A strict-correlation bound on the ground state of two electrons hopping on 12 sites of a triangular lattice

A finite lattice model has two spin-polarized electrons, at most one per site. Along two unit vectors at 60°, the sites are A (4,0), B (0,1), C (1,1), D (3,1), E (4,1), F (0,2), G (1,2), H (2,2), J (3,2), K (4,2), L (5,2), M (0,3):

         A
  B C   D E
   F G H J K L
    M

The softened Coulomb pair energy 120/√(r² + 2) is rounded to w = 69, 54, 49, 40, 36, 32, 31, 28, 25, 23, 21 at squared distances r² = 1, 3, 4, 7, 9, 12, 13, 16, 21, 25, 31. An attraction −w to D (−100 on the site itself) gives the rounded site energies v = A −69, B −36, C −49, D −100, E −69, F −40, G −54, H −69, J −69, K −54, L −40, M −40. With n_i counting the particles on site i, the Hamiltonian is Ĥ = T + Σ v_i n_i + W, where W is the total repulsion and T hops with amplitude −t = −10 along the bonds AD, AE, BC, BF, CF, CG, DE, DH, DJ, EJ, EK, FG, FM, GH, GM, HJ, JK, KL. E₀ is its lowest eigenvalue.

Bounds are rounded outwards (lower ones down, upper ones up). Gaps come from the printed numbers.

The pair energies are
   B  C  D  E  F  G  H  J  K  L  M
A 31 40 69 69 32 40 49 54 49 40 31
B    69 36 28 69 54 40 31 25 21 49
C       49 36 69 69 54 40 31 25 54
D          69 40 54 69 69 54 40 40
E             31 40 54 69 69 54 32
F                69 49 36 28 23 69
G                   69 49 36 28 69
H                      69 49 36 54
J                         69 49 40
K                            69 31
L                               25

Upper bounds. Without hopping, a best configuration (list of occupied sites) is AD, with repulsion 69 and site energy −169, so E₀ ≤ −100. A trial vector from diagonalizing 66 states gives E₀ ≤ −147.316, with ⟨n⟩ = A 0.10, B 0.10, C 0.22, D 0.54, E 0.18, F 0.28, G 0.26, H 0.07, J 0.12, K 0.03, L 0.0009, M 0.11 (rounding makes them total 2.01). Gaps are relative to the 47.316 that hopping gains.

Lower bounds. For any potential u, Ĥ = (T + Σ (v_i + u_i) n_i) + (W − Σ u_i n_i). The first part describes free fermions, and is at least the sum of its lowest filled levels, which are rounded down here. The second is classical, and is at least its minimum over the 66 configurations.
1. Take u = 0. The filled levels sum to −114.515 − 79.934 = −194.449. The classical minimum is 21, at BL. So E₀ ≥ −173.449 (gap 55%).
2. Take u = −v, which leaves bare hopping. The filled levels sum to −33.470 − 29.442 = −62.912. The classical minimum is 69 − 169 = −100, at AD (tied with 10 others). So E₀ ≥ −162.912 (gap 33%).
3. Take the mean field of the trial occupations, Σ_{j≠i} w_ij ⟨n_j⟩, rounded and shifted: u = (26, 19, 27, 8, 22, 17, 30, 45, 31, 18, 0, 24). The filled levels sum to −101.139 − 59.192 = −160.331. The classical minimum is 40 − 64 = −24, at BH. So E₀ ≥ −184.331 (gap 78%).
4. Maximize over u, which is Kohn–Sham theory with the strictly correlated functional, and round: u = (13, 1, 14, 27, 13, 5, 19, 28, 18, 9, 0, 5). The filled levels sum to −92.108 − 65.470 = −157.578. The classical minimum is 40 − 32 = 8, at AG (tied with 11 others). So E₀ ≥ −149.578 (gap 4.8%).

Before u is rounded, mixtures of the free ground states and of the classical minima share one density, A 0.11, B 0.10, C 0.19, D 0.49, E 0.21, F 0.26, G 0.24, H 0.10, J 0.14, K 0.04, L 0.002, M 0.11 (uncertified; rounding makes them total 1.99). The determinant of the filled levels is itself a trial state, with energy at most −146.5. The gap of 2.262 has two sources: the trial vector lies 0.344 above step 4's sum of levels and 1.918 above its classical minimum. Eight of the vector's likeliest configurations are
configuration | repulsion W | Σu | W − Σu above its minimum | probability
DF | 40 | 32 | 0 | 0.153
DG | 54 | 46 | 0 | 0.137
CD | 49 | 41 | 0 | 0.114
DM | 40 | 32 | 0 | 0.061
BD | 36 | 28 | 0 | 0.057
EG | 40 | 32 | 0 | 0.050
EF | 31 | 18 | 5 | 0.047
CE | 36 | 27 | 1 | 0.039

Changing the hopping, with u optimized anew and each gap relative to that hopping's gain:
t | E₀ ≥, with u = 0 | E₀ ≥, best u | E₀ ≤ | gap
1 | −149.8 | −103.363 | −103.200 | 5.1%
5 | −158.3 | −121.46 | −119.93 | 7.7%
10 | −173.5 | −149.578 | −147.316 | 4.8%
15 | −200.2 | −179.55 | −177.17 | 3.1%
50 | −415.2 | −397.34 | −395.05 | 0.78%
100 | −728.8 | −711.40 | −709.11 | 0.38%